Foreseeing from small pieces where a 2-RDM bound needs help: 8 electrons in 8 orbitals of ethanethiol with its C1–H6 bond stretched to 2.15 Å

Ethanethiol (C₂H₆S, SMILES CCS, with its heavy atoms numbered from the left), with its C1–H6 bond stretched from 1.09 to 2.15 Å. Bond lengths in Å: C1–C2 1.52; C2–S 1.83; C1–H4 1.09. We keep 8 electrons in 8 localized RHF/cc-pVDZ orbitals, and freeze the other 26. Filled in the mean field: 1 = σ(C1–C2), 2 = σ(C2–S), 3 = σ(C1–H4), 4 = σ(C1–H6). Empty: 5 = σ*(C2–S), 6 = σ*(C1–H6), 7 = σ*(C1–C2), 8 = σ*(C1–H4).

H = Σ h_pq E_pq + ½ Σ (pq|rs)(E_pq E_rs − δ_qr E_ps), where E_pq = a_p†a_q + b_p†b_q, and a and b annihilate up and down electrons. Our bounds are for this finite model, defined by these rounded integrals, with h_pq = h_qp, (pq|rs) = (qp|rs) = (rs|pq) and all others zero. Repulsion integrals under 15 were replaced by their mean field. All energies are in millihartree.
h11 = −3647, h22 = −2911, h33 = −3307, h44 = −2432, h55 = −2159, h66 = −2534, h77 = −2682, h88 = −2392, h12 = −117, h13 = −158, h14 = −46, h15 = −48, h16 = −36, h17 = −128, h18 = −56, h23 = −25, h24 = −10, h25 = −346, h26 = 15, h27 = 83, h34 = −47, h36 = −38, h37 = −102, h38 = −323, h46 = −502, h47 = −90, h48 = −51, h56 = −26, h57 = 19, h58 = −37, h67 = 6, h68 = 1, h78 = −7
(11|11) = 709, (11|22) = 376, (11|33) = 407, (11|44) = 305, (11|55) = 382, (11|66) = 385, (11|77) = 632, (11|88) = 408, (22|22) = 608, (22|33) = 234, (22|44) = 198, (22|55) = 520, (22|66) = 218, (22|77) = 383, (22|88) = 228, (33|33) = 708, (33|44) = 309, (33|55) = 226, (33|66) = 390, (33|77) = 410, (33|88) = 639, (44|44) = 437, (44|55) = 192, (44|66) = 437, (44|77) = 300, (44|88) = 303, (55|55) = 500, (55|66) = 214, (55|77) = 392, (55|88) = 223, (66|66) = 493, (66|77) = 383, (66|88) = 384, (77|77) = 617, (77|88) = 410, (88|88) = 632
(13|13) = 15, (15|15) = 17, (16|16) = 20, (17|17) = 150, (18|18) = 18, (25|25) = 127, (27|27) = 15, (36|36) = 25, (37|37) = 20, (38|38) = 153, (46|46) = 155, (57|57) = 22, (67|67) = 22, (68|68) = 21, (78|78) = 20
(11|13) = 16, (11|25) = 105, (11|27) = −25, (11|37) = 32, (11|38) = 91, (11|46) = 121, (11|47) = 27, (11|68) = −25, (22|12) = 21, (22|15) = 24, (22|17) = −80, (22|25) = 35, (22|26) = −15, (22|37) = 19, (22|38) = 19, (22|46) = 38, (22|47) = 18, (33|13) = 20, (33|17) = 93, (33|18) = 28, (33|25) = 30, (33|27) = −16, (33|46) = 124, (33|48) = 26, (33|67) = −28, (44|14) = 17, (44|16) = 18, (44|17) = 52, (44|25) = 20, (44|34) = 18, (44|36) = 19, (44|38) = 51, (44|46) = −31, (55|15) = 15, (55|17) = −89, (55|25) = 50, (55|37) = 19, (55|38) = 21, (55|46) = 38, (55|47) = 18, (66|14) = 15, (66|17) = 84, (66|25) = 31, (66|34) = 15, (66|36) = 15, (66|38) = 87, (66|46) = 27, (77|25) = 112, (77|27) = −18, (77|37) = 24, (77|38) = 95, (77|46) = 120, (77|47) = 23, (77|68) = −20, (88|17) = 96, (88|18) = 20, (88|25) = 30, (88|27) = −16, (88|46) = 122, (88|48) = 22, (88|67) = −22
(14|16) = 15, (15|57) = −17, (16|67) = 19, (17|25) = −44, (17|38) = 40, (17|46) = 42, (18|78) = 17, (27|57) = 16, (34|36) = 18, (36|68) = 19, (37|78) = 16, (38|46) = 42

We want to raise a lower bound on the energy E of the lowest singlet. In a large molecule, trying every condition would be too slow. Can small pieces of it, as in the method of increments, tell us which to add? The variational 2-RDM (two-electron reduced density matrix) lower bound, or bootstrap, is a semidefinite program. Its unknowns are the one- and two-body moments (expectation values), and it minimizes ⟨H⟩ under conditions that the true state meets. The moments that it finds, the minimizer, need not be those of any state. They can be taken real, and averaged over spin rotations. We start with the sum rules ⟨N⟩ = 8, ⟨E_pq N⟩ = 8⟨E_pq⟩ and ⟨S²⟩ = 0, and with ⟨O†O⟩ ≥ 0 for every O that removes two electrons (the P condition), adds two (Q) or moves one (G). At each step we try several further conditions, and keep the cheapest that gains at least half as much as the best.

For orbital 1, say, α1 = a1†a1, β1 = b1†b1, α1′ = 1 − α1, n1 = E11, m1 = 2 − n1, S1 is its spin, and z1, s1 and d1 project on zero, single and double occupation. A configuration lists the number of electrons in each orbital. The upper bound comes from a trial state, here the lowest singlet eigenvector, at −14942.399. Its main configurations, with their weights rounded down, are 22220000 88.8%, 22200200 7.8%, 20222000 0.77%, 22020002 0.67%, 02220020 0.54%, 22210100 0.34%. Numbers are computed in floating point unless they are called proved. Proved bounds are rounded outwards. Unproved energies and gains can be off by 1 in their last digit, as we round them so that they add up. Working uses the printed numbers, an expectation value given without working uses the unrounded moments, and a 0 may be a small number rounded.

We group each empty orbital with the filled one with which it has the largest exchange integral (pq|pq), which gives {1,7}, {2,5}, {3,8} and {4,6}. A piece is a few of these groups, with the other orbitals frozen at their mean-field occupations. P, Q and G are exact for two electrons or two holes, so the error starts with pairs of groups. We compare them with the lowest singlet of each such piece that has two to four empty orbitals.
piece | filled orbitals | largest integral that excites both | gap
{1,2,5,7} | σ(C1–C2) and σ(C2–S) | (17|25) = −44 | 0.552
{1,3,7,8} | σ(C1–C2) and σ(C1–H4) | (17|38) = 40 | 0.582
{1,4,6,7} | σ(C1–C2) and σ(C1–H6) | (17|46) = 42 | 0.756
{2,3,5,8} | σ(C2–S) and σ(C1–H4) | none | 0.001
{2,4,5,6} | σ(C2–S) and σ(C1–H6) | none | 0.043
{3,4,6,8} | σ(C1–H4) and σ(C1–H6) | (38|46) = 42 | 0.978
If these errors simply added, the whole bound's would be 2.912.

Step 1. P, Q and G give −14946.588, which leaves a gap of 4.189. We show a few of the moments, rounded, in units of 10⁻⁴. We mostly pick ones that differ a lot from the trial state's, or that a test below depends on.
moment | meaning | trial state | minimizer
z2 | σ(C2–S) empty | 87 | 93
m2n5 | holes in σ(C2–S) times electrons in σ*(C2–S) | 365 | 386
m4n5 | holes in σ(C1–H6) times electrons in σ*(C2–S) | 38 | 214
n5n6 | electrons in σ*(C2–S) times electrons in σ*(C1–H6) | 36 | 208
S2·S8 | spin correlation of σ(C2–S) and σ*(C1–H4) | 0 | 12
E71E64 | electrons from σ(C1–C2) to σ*(C1–C2) and from σ(C1–H6) to σ*(C1–H6) | −679 | −808
E83E64 | electrons from σ(C1–H4) to σ*(C1–H4) and from σ(C1–H6) to σ*(C1–H6) | −691 | −826
Against the trial state, the minimizer changes the terms of H that move no electrons by +6.23. Among the others, it saves most on moving two electrons from σ(C1–H4) and σ(C1–H6) to σ*(C1–H6) and σ*(C1–H4) (−1.14), then two electrons from σ(C1–C2) and σ(C1–H6) to σ*(C1–H6) and σ*(C1–C2) (−1.09), then a pair from σ(C1–H4) to σ*(C1–H6) (−0.97).
With K = n5 + n6 + n7 + n8 electrons excited, ⟨K(K − 1)⟩/⟨K⟩ would be 1 for double excitations alone. It is 1.08 in the trial state and 1.52 in the minimizer, whose excitations come in larger bunches.

To find the numbered tests, we scan thousands of simple inequalities at the minimizer, and pick a few that it breaks, favouring short ones with a large estimated gain.

(1) W = S2·S5 − S2·S8 vanishes unless σ(C2–S) has an unpaired electron. If only orbital 5 has one too, W ≥ −¾, and if only 8 has, W ≥ −¼. If both have, W is 0 in the quartet and ±½√3 in the doublets. So, rounding down, W ≥ −⅞ s2.
⟨⅞ s2 + S2·S5 − S2·S8⟩ = ⅞(19) + (−13) − 12 ≈ −8.4, which is impossible. The trial state gives 4.1.

(2) An odd number of electrons in σ(C2–S), σ*(C2–S) and σ*(C1–H6) leaves a net spin. With Y = m2 − n5 + n6 − 1 and T = S2 + S5 + S6, Y + 2Tz is odd, so its square is at least 1, and averaging over rotations gives 3Y² + 4T² ≥ 3.
⟨Y²⟩ = ⟨1 − m2 + 3 n5 − n6 + 2 z2 + 2 d5 + 2 d6 − 2 m2n5 + 2 m2n6 − 2 n5n6⟩ = 10000 − 204 + 3(214) − 1747 + 2(93) + 2(94) + 2(843) − 2(386) + 2(50) − 2(208) = 9663
⟨T²⟩ = ⟨¾ s2 + ¾ s5 + ¾ s6 + 2 S2·S5 + 2 S2·S6 + 2 S5·S6⟩ = ¾(19) + ¾(26) + ¾(61) + 2(−13) + 2(4) + 2(−9) = 43.5
⟨3Y² + 4T² − 3⟩ = 3(9663) + 4(43.5) − 30000 = −837, which is impossible. The trial state gives 42.

Erdahl's T1 condition is ⟨O†O + OO†⟩ ≥ 0 for any sum O of products of three annihilators. The three-body terms cancel. T2 is like T1, but for products of a creator followed by two annihilators. Braces limit O to some orbitals. Doublet or quartet limits O to that spin.
A condition's cost is its number of Lagrange multipliers: one for an equation or inequality, and r(r + 1)/2 for each spin block with r rows, which makes 6304 for P, Q and G. Its gain is the rise in the bound when we add it and solve again. Its gain in its piece is defined in the same way, for the piece made of its own orbitals, with the conditions kept so far that lie there.
condition | cost | gain in its piece | gain
T1 on {1,2,5,7} | 220 | 0.510 | 0.265
T1 on {1,4,6,7} | 220 | 0.696 | 0.466
T1 on {2,3,5,8} | 220 | 0.000 | 0.017
T1 on {3,4,6,8} | 220 | 0.903 | 0.645
quartet T2 on {1,3,7,8} | 300 | 0.558 | 0.401
quartet T2 on {2,4,5,6} | 300 | 0.007 | 0.201
We keep T1 on {3,4,6,8}, and the gap falls to 3.544.

Step 2.
moment | meaning | trial state | minimizer
m1m4 | holes in σ(C1–C2) times holes in σ(C1–H6) | 44 | 231
m1n6 | holes in σ(C1–C2) times electrons in σ*(C1–H6) | 50 | 241
n5n6 | electrons in σ*(C2–S) times electrons in σ*(C1–H6) | 36 | 183
S3·S5 | spin correlation of σ(C1–H4) and σ*(C2–S) | 0 | 12
E71E64 | electrons from σ(C1–C2) to σ*(C1–C2) and from σ(C1–H6) to σ*(C1–H6) | −679 | −823
⟨K(K − 1)⟩/⟨K⟩ is 1.43, against 1.08 in the trial state.

The negative eigenvalues of the whole T1 matrix, over spin orbitals, add up to −1878 in those units, with most weight on products of the orbitals 167 (12%), 245 (11%), 146 (4%) and 467 (4%). Those of T2 add up to −8331, led by 4†17 (4%), 6†25 (3%), 4†16 (2%) and 6†46 (2%).

(3) The spin of σ(C1–H4) can couple to σ*(C2–S) only while that holds one electron, and S3·S5 is −¾ in a singlet and ¼ in a triplet. So S3·S5 ≤ ¼ s5.
⟨¼ s5 − S3·S5⟩ = ¼(25) − 12 = −5.75, which is impossible. The trial state gives 5.1.

(4) This tests the amplitude for moving two electrons from σ(C2–S) and σ*(C2–S) to σ*(C1–H6) and σ*(C1–C2) with the T2 operators u = b6†a2a5 and v = b2†a2a7, writing (u,v) for ⟨u†v + vu†⟩.
(u,u) = ⟨α2α5β6′ + α2′α5′β6⟩ = ⟨½ n5 − ¼ m2n5 + ¼ m2n6 − ¼ n5n6 + ⅓ S2·S5 + ⅓ S2·S6 + ⅓ S5·S6⟩ = ½(215) − ¼(387) + ¼(64) − ¼(183) + ⅓(−13) + ⅓(5) + ⅓(−10) = −25, which is already impossible
(v,v) = ⟨α2β2′α7 + α2′β2α7′⟩ = ⟨½ m2 − z2 + ⅔ S2·S7⟩ = ½(205) − 93 + ⅔(−2) ≈ 8.2
(u,v) = ⟨−a7†b6†b2a5⟩ = ⟨−⅓ E62E75 − ⅙ E72E65⟩ = −⅓(0) − ⅙(−17) ≈ 2.8
For O = 6u − v, (O,O) = 36(−25) + 8.2 − 12(2.8) ≈ −925, which is impossible. The trial state gives 72.

We can ask that a few orbitals have a positive reduced density matrix, with only the electron numbers and spins that the other orbitals can complete. Its higher moments are new unknowns, shared with any other condition on those orbitals.
condition | cost | gain in its piece | gain
T1 on {1,4,6,7} | 220 | 0.696 | 0.484
T1 on {2,4,5,6} | 220 | 0.007 | 0.128
quartet T2 on {1,3,7,8} | 300 | 0.558 | 0.319
quartet T2 on {2,3,5,8} | 300 | 0.000 | 0.027
density matrix of {1,2,5,7} | 945 | 0.552 | 0.426
density matrix of {3,4,6,8} | 945 | 0.075 | 0.172
T1 on {1,2,3,5,7,8} | 2695 | 1.109 | 0.730
We keep T1 on {1,4,6,7}, and the gap falls to 3.060.

Step 3.
moment | meaning | trial state | minimizer
m1m2 | holes in σ(C1–C2) times holes in σ(C2–S) | 22 | 79
m3n7 | holes in σ(C1–H4) times electrons in σ*(C1–C2) | 18 | 103
n7n8 | electrons in σ*(C1–C2) times electrons in σ*(C1–H4) | 13 | 99
E21² | a pair from σ(C1–C2) to σ(C2–S) | 26 | 77
E71E64 | electrons from σ(C1–C2) to σ*(C1–C2) and from σ(C1–H6) to σ*(C1–H6) | −679 | −787
⟨K(K − 1)⟩/⟨K⟩ is 1.32, against 1.08 in the trial state.

(5) This tests the amplitude for moving a pair from σ(C1–C2) to σ(C2–S) with the T2 operators u = a1†a2a5, v = b7†a2b5 and w = b2†b1a5.
(u,u) = ⟨α1′α2α5 + α1α2′α5′⟩ = ⟨½ m2 − ¼ m1m2 + ¼ m1n5 − ¼ m2n5 − ⅓ S1·S2 − ⅓ S1·S5 + ⅓ S2·S5⟩ = ½(206) − ¼(79) + ¼(78) − ¼(389) − ⅓(0) − ⅓(0) + ⅓(−13) ≈ 1.2
(v,v) = ⟨α2β5β7′ + α2′β5′β7⟩ = ⟨½ n5 − ¼ m2n5 + ¼ m2n7 − ¼ n5n7 − ⅓ S2·S5 + ⅓ S2·S7 − ⅓ S5·S7⟩ = ½(216) − ¼(389) + ¼(77) − ¼(68) − ⅓(−13) + ⅓(−2) − ⅓(1) ≈ 16.3
(w,w) = ⟨β1β2′α5 + β1′β2α5′⟩ = ⟨½ m1 − ¼ m1m2 − ¼ m1n5 + ¼ m2n5 − ⅓ S1·S2 − ⅓ S1·S5 + ⅓ S2·S5⟩ = ½(201) − ¼(79) − ¼(78) + ¼(389) − ⅓(0) − ⅓(0) + ⅓(−13) ≈ 154
(u,v) = ⟨a5†b7†b5a1⟩ = ⟨⅙ E71n5 + ⅓ E51E75⟩ = ⅙(0) + ⅓(32) ≈ 10.7
(u,w) = ⟨a2†b2†b1a1⟩ = ⟨½ E21²⟩ = ½(77) = 38.5
(v,w) = 0
For O = 5u − 2v − w, (O,O) = 25(1.2) + 4(16.3) + 154 − 20(10.7) − 10(38.5) + 4(0) ≈ −350, which is impossible. The trial state gives 138.

T2′ extends T2 by letting each of its two squares add its own single annihilators, on any of the same orbitals, to O.
From here on, if no candidate gains much, we also try T2′ on one or two pieces of three groups, which we pick by an estimate on the whole molecule.
condition | cost | gain in its piece | gain
T1 on {1,3,7,8} | 220 | 0.558 | 0.274
quartet T2 on {1,4,6,7} | 300 | 0.000 | 0.072
quartet T2 on {2,3,5,8} | 300 | 0.000 | 0.038
quartet T2 on {2,4,5,6} | 300 | 0.007 | 0.021
T1 on {1,2,3,5,7,8} | 2695 | 1.109 | 0.776
T1 on {1,3,4,6,7,8} | 2695 | 1.027 | 1.084
T1 on {2,3,4,5,6,8} | 2695 | 0.109 | 0.183
T2′ on {1,2,5,7} | 2928 | 0.552 | 0.365
We keep T1 on {1,3,4,6,7,8}, and the gap falls to 1.976.

Step 4.
moment | meaning | trial state | minimizer
m1m2 | holes in σ(C1–C2) times holes in σ(C2–S) | 22 | 75
m1n5 | holes in σ(C1–C2) times electrons in σ*(C2–S) | 26 | 82
E21² | a pair from σ(C1–C2) to σ(C2–S) | 26 | 79
E71E64 | electrons from σ(C1–C2) to σ*(C1–C2) and from σ(C1–H6) to σ*(C1–H6) | −679 | −773
E83E64 | electrons from σ(C1–H4) to σ*(C1–H4) and from σ(C1–H6) to σ*(C1–H6) | −691 | −767
Against the trial state, the minimizer changes the terms of H that move no electrons by +3.88. Among the others, it saves most on moving two electrons from σ(C1–C2) and σ(C1–H6) to σ*(C1–H6) and σ*(C1–C2) (−0.79), then two electrons from σ(C1–H4) and σ(C1–H6) to σ*(C1–H6) and σ*(C1–H4) (−0.64), then a pair from σ(C1–C2) to σ*(C2–S) (−0.56).

The negative eigenvalues of T1 add up to −729, led by 245 (6%), 257 (6%), 456 (6%) and 157 (5%). Those of T2 add up to −3072, led by 1†25 (3%), 7†25 (3%), 2†17 (3%) and 5†17 (2%).

(6) This tests the amplitude for moving a pair from σ(C1–C2) to σ(C2–S) with the T2 operators u = a1†a2a5, v = b2†b1a5 and w = b7†b2a5.
(u,u) = ⟨α1′α2α5 + α1α2′α5′⟩ = ⟨½ m2 − ¼ m1m2 + ¼ m1n5 − ¼ m2n5 − ⅓ S1·S2 − ⅓ S1·S5 + ⅓ S2·S5⟩ = ½(207) − ¼(75) + ¼(82) − ¼(392) − ⅓(0) − ⅓(−1) + ⅓(−12) ≈ 3.6
(v,v) = ⟨β1β2′α5 + β1′β2α5′⟩ = ⟨½ m1 − ¼ m1m2 − ¼ m1n5 + ¼ m2n5 − ⅓ S1·S2 − ⅓ S1·S5 + ⅓ S2·S5⟩ = ½(192) − ¼(75) − ¼(82) + ¼(392) − ⅓(0) − ⅓(−1) + ⅓(−12) ≈ 151
(w,w) = ⟨β2α5β7′ + β2′α5′β7⟩ = ⟨½ n5 − ¼ m2n5 + ¼ m2n7 − ¼ n5n7 − ⅓ S2·S5 − ⅓ S2·S7 + ⅓ S5·S7⟩ = ½(215) − ¼(392) + ¼(71) − ¼(67) − ⅓(−12) − ⅓(−3) + ⅓(1) ≈ 15.8
(u,v) = ⟨a2†b2†b1a1⟩ = ⟨½ E21²⟩ = ½(79) = 39.5
(u,w) = ⟨a2†b7†b2a1⟩ = ⟨−⅙ E71m2 + ⅓ E72E21⟩ = −⅙(−5) + ⅓(−21) ≈ −6.2
(v,w) = 0
For O = 5u − v + w, (O,O) = 25(3.6) + 151 + 15.8 − 10(39.5) + 10(−6.2) − 2(0) ≈ −200, which is impossible. The trial state gives 103.

condition | cost | gain in its piece | gain
T1 on {2,3,5,8} | 220 | 0.000 | 0.009
quartet T2 on {1,2,5,7} | 300 | 0.510 | 0.288
quartet T2 on {2,4,5,6} | 300 | 0.007 | 0.013
T1 on {1,2,3,5,7,8} | 2695 | 1.109 | 0.417
T2′ on {1,3,7,8} | 2928 | 0.582 | 0.014
T2′ on {1,4,6,7} | 2928 | 0.061 | 0.004
quartet T2 on {1,2,4,5,6,7} | 4095 | 0.627 | 0.452
quartet T2 on {2,3,4,5,6,8} | 4095 | 0.097 | 0.068
T2′ on {1,2,3,5,7,8} | 30201 | 1.294 | 0.576
We keep quartet T2 on {1,2,5,7}, and the gap falls to 1.688.

Step 5.
moment | meaning | trial state | minimizer
m1m3 | holes in σ(C1–C2) times holes in σ(C1–H4) | 15 | 50
m4n5 | holes in σ(C1–H6) times electrons in σ*(C2–S) | 38 | 85
n5n7 | electrons in σ*(C2–S) times electrons in σ*(C1–C2) | 20 | 54
E71E64 | electrons from σ(C1–C2) to σ*(C1–C2) and from σ(C1–H6) to σ*(C1–H6) | −679 | −766
E83E64 | electrons from σ(C1–H4) to σ*(C1–H4) and from σ(C1–H6) to σ*(C1–H6) | −691 | −768

condition | cost | gain in its piece | gain
T1 on {2,4,5,6} | 220 | 0.007 | 0.014
quartet T2 on {2,3,5,8} | 300 | 0.000 | 0.015
density matrix of {1,3,7,8} | 945 | 0.582 | 0.057
density matrix of {3,4,6,8} | 945 | 0.075 | 0.008
T1 on {1,2,4,5,6,7} | 2695 | 0.351 | 0.221
T1 on {2,3,4,5,6,8} | 2695 | 0.109 | 0.056
T2′ on {1,2,5,7} | 2928 | 0.042 | 0.081
quartet T2 on {1,2,3,5,7,8} | 4095 | 0.592 | 0.094
T2′ on {1,2,3,5,7,8} | 30201 | 0.846 | 0.288
We keep T1 on {1,2,4,5,6,7}, and the gap falls to 1.467.

Step 6. The unit is now 10⁻⁵.
moment | meaning | trial state | minimizer
m2m4 | holes in σ(C2–S) times holes in σ(C1–H6) | 333 | 746
m2n5 | holes in σ(C2–S) times electrons in σ*(C2–S) | 3653 | 3791
m4n5 | holes in σ(C1–H6) times electrons in σ*(C2–S) | 377 | 894
E85 | an electron from σ*(C2–S) to σ*(C1–H4) | 120 | 304
E71E64 | electrons from σ(C1–C2) to σ*(C1–C2) and from σ(C1–H6) to σ*(C1–H6) | −6788 | −7651

The negative eigenvalues of T1 add up to −3656, led by 238 (10%), 456 (7%), 235 (7%) and 468 (6%). Those of T2 add up to −15762, led by 6†46 (4%), 5†38 (3%), 4†46 (3%) and 8†25 (2%).

(7) This tests the amplitude for moving an electron from σ*(C2–S) to σ*(C1–H4) with the T2′ operators u = a5†a3a8, v = α2′a3 and w = α5a3.
(u,u) = ⟨α3α5′α8 + α3′α5α8′⟩ = ⟨½ n8 + ¼ m3n5 − ¼ m3n8 − ¼ n5n8 − ⅓ S3·S5 + ⅓ S3·S8 − ⅓ S5·S8⟩ = ½(1927) + ¼(172) − ¼(3408) − ¼(291) − ⅓(−1) + ⅓(−200) − ⅓(−8) ≈ 18.1
(v,v) = ⟨α2′α3 + α2′α3′⟩ = ⟨½ m2⟩ = ½(2022) = 1011
(w,w) = ⟨α3α5 + α3′α5⟩ = ⟨½ n5⟩ = ½(2106) = 1053
(u,v) = ⟨−a8†a5α2′⟩ = ⟨−⅙ E85m2 − ⅙ E82E25⟩ = −⅙(76) − ⅙(42) ≈ −19.7
(u,w) = ⟨−a8†a5 + a8†a5α3′⟩ = ⟨−½ E85 + ⅙ E85m3 + ⅙ E83E35⟩ = −½(304) + ⅙(82) + ⅙(73) ≈ −126
(v,w) = ⟨α2′α5⟩ = ⟨¼ m2n5 − ⅓ S2·S5⟩ = ¼(3791) − ⅓(−144) ≈ 996
For O = u − v + w, (O,O) = 18.1 + 1011 + 1053 − 2(−19.7) + 2(−126) − 2(996) = −122.5, which is impossible. The trial state gives 36.

condition | cost | gain in its piece | gain
T1 on {2,4,5,6} | 220 | 0.007 | 0.000
quartet T2 on {1,3,7,8} | 300 | 0.558 | 0.004
quartet T2 on {2,3,5,8} | 300 | 0.000 | 0.027
density matrix of {1,2,5,7} | 945 | 0.042 | 0.047
quartet T2 on {1,2,3,5,7,8} | 4095 | 0.592 | 0.080
quartet T2 on {1,2,4,5,6,7} | 4095 | 0.015 | 0.023
quartet T2 on {1,3,4,6,7,8} | 4095 | 0.046 | 0.073
quartet T2 on {2,3,4,5,6,8} | 4095 | 0.097 | 0.058
T2′ on {1,2,3,5,7,8} | 30201 | 0.846 | 0.206
T2′ on {1,3,4,6,7,8} | 30201 | 0.591 | 0.641
We keep T2′ on {1,3,4,6,7,8}, and the gap falls to 0.826.

At four of the six steps, a condition with the largest gain in its piece also gained most in the whole. These six additions cost 36331. Leaving out each addition in turn would lose 0.000, 0.000, 0.001, 0.004, 0.194 and 0.641. So T1 on {3,4,6,8}, for one, could now be dropped. For comparison, P, Q and G would leave 1.081 with all of T1 at a cost of 15792, or 0.119 with all of T2′ at a cost of 164856.

For the conditions that we kept, the Lagrange multipliers write H as a constant plus terms with nonnegative expectation values (a sum-of-squares certificate, too long to print). Rounding them and the trial state, checking in exact arithmetic and rounding the result outwards proves −14943.226 ≤ E ≤ −14942.398.
Evaluating the certificate in the trial state shows where the remaining gap is, rounded so as to add up: 0.046 in P, 0.039 in Q, 0.417 in G, 0.003 in T1 on {1,3,4,6,7,8}, 0.008 in quartet T2 on {1,2,5,7}, 0.102 in T1 on {1,2,4,5,6,7} and 0.211 in T2′ on {1,3,4,6,7,8}. The other conditions have under 0.001 each.